Gap of a valence-bond solid of spin 7/2

An infinite chain repeats the sites A, B, of spins 7/2, 7/2. H = Σhᵢ has P(5) + P(6) + P(7) on AB and P(4) + P(5) + P(6) + P(7) on BA, where P(J) projects two neighbours on total spin J. Bound the bulk gap Δ.

All bounds are rounded outwards (lower ones down, upper ones up). The percentage after “at least” comes from the printed bounds, and is rounded down.

The ground state Ω has n = 3, 4 spin-½ singlets on AB, BA, which caps J at 4, 3, and is unique by the AKLT argument. With x = Sᵢ·Sᵢ₊₁:
AB, BA: J = 0, 1, 2, 3, 4, 5, 6, 7 has x = −63/4, −59/4, −51/4, −39/4, −23/4, −3/4, 21/4, 49/4

Upper bounds. The single mode ΣuᵢSᵢᶻΩ is orthogonal to Ω. Sᵢᶻ raises a bond's total spin J by at most 1, so the bond costs K|uᵢ − uᵢ₊₁|², with K the product of the top J's probability, the mean squared matrix element and the first penalty. Correlations are ⟨SᵢᶻSⱼᶻ⟩ = (Sᵢ+1)(Sⱼ+1)/3 times −n/(n+2) for each bond between.
bond | J: probability | squared element | K | −n/(n+2)
AB | 0: 1/10, 1: 9/35, 2: 15/49, 3: 33/140, 4: 99/980 | 4 → 5: 65/36 | 143/784 | −3/5
BA | 0: 5/32, 1: 81/224, 2: 75/224, 3: 33/224 | 3 → 4: 16/7 | 33/98 | −2/3
For uᵢ = (−1)ⁱ a cell has energy 407/196 and squared norm 57, so Δ ≤ 407/11172. Optimizing a plane wave that alters Ω's matrix-product tensors on 1, 2 sites (31, 228 parameters, 0.2 s) gives Δ ≤ 0.0352, 0.0188 at a phase per cell of 0. On 1 site, waves with Sᶻ = 0, 1, 2 give 0.0352, 0.0352, 0.0799.

On three sites the penalized spins of the two bonds overlap by 6j symbols. The lowest sectors of h₁ + h₂ with several states in which both bonds can be penalized:
sites | total spin | bond spins | overlaps | least nonzero level
ABA | 3/2 | 5 × 4,5 | [[√91/28,1/12]] | (E − 1)(252E² − 504E + 221) = 0, E = (42 − √217)/42
ABA | 5/2 | 5,6 × 4,5,6 | [[13√429/462,23/84,√55/132], [√195/66,√55/132,1/132]] | 0.3186
ABA | 7/2 | 5,6,7 × 4,5,6,7 | [[103√11/616,363/728,53√143/3432,7√165/3432], [√13/8,53√143/3432,1/24,√195/3432], [7√15/264,7√165/3432,√195/3432,1/3432]] | (E − 1)(16632E³ − 37476E² + 22698E − 1859)(16632E³ − 62316E² + 72378E − 26689) = 0, E = 0.09667
ABA | 9/2 | 5,6,7 × 4,5,6,7 | [[√1001/182,31/52,5√143/156,5√66/429], [5√7/22,5√143/156,17/132,√78/429], [5√546/429,5√66/429,√78/429,1/429]] | 0.01333
ABA | 11/2 | 5,6,7 × 4,5,6,7 | [[−√3003/156,61/156,√2002/78,√39270/858], [13√6/66,√2002/78,19/66,√3315/858], [3√2210/286,√39270/858,√3315/858,3/286]] | (E − 1)(E − 2)(143748E⁴ − 574992E³ + 774939E² − 399894E + 56602) = 0, E = 0.2226
ABA | 13/2 | 5,6,7 × 4,5,6,7 | [[−4√286/143,−11/78,√255255/858,√3927/143], [0,√255255/858,1/2,3√65/143], [√9282/143,√3927/143,3√65/143,5/143]] | (E − 1)(E − 2)²(1089E² − 2178E + 998) = 0, E = (33 − √91)/33
BAB has the same least levels as ABA.
Over all sectors, listed or not, the nonzero levels are at least 0.0133 on ABA and BAB. As H² ≥ Σ(hᵢ + hᵢ₊₁)² − Σhᵢ², and h² is at most its largest weight times h, H² ≥ γH holds with γ, set by AB, equal to 0.0133 + 0.0133 − 1, which is not positive.

Lower bounds. Let εₘ be the least nonzero level of m consecutive terms with open ends. Terms more than 1 apart commute, so their products are ≥ 0, and ‖h‖ ≤ 1. Squaring the block and adding its translates, as Knabe did, then gives Δ ≥ (mεₘ − 1)/(m − 1), which no length below makes positive. More flexibly, a semidefinite program makes Σᵢⱼhᵢhⱼ/(m − |i − j|) − γΣhᵢ/m + Y⊗1 − 1⊗Y ≥ 0 on the block, where Y acts on the excited states of m − 1 terms, within each total spin. Over all translates Y cancels and only distant products are missing, so H² ≥ γH and Δ ≥ γ.
m | largest matrix | εₘ ≥ | its total spin and sites | unknowns in Y | γ | seconds
2 | 8 | 0.0133 | 9/2, ABA | 7 | fails (≈ −0.97) | 0.09
3 | 43 | 0.0119 | 2, ABAB | 268 | fails (≈ −0.14) | 0.8
4 | 280 | 0.0149 | 9/2, ABABA | – | not run | 0.7

So Δ ≤ 0.0188, and none of these lower bounds is positive. The bound from the best explicit u above is too high by at least 93%.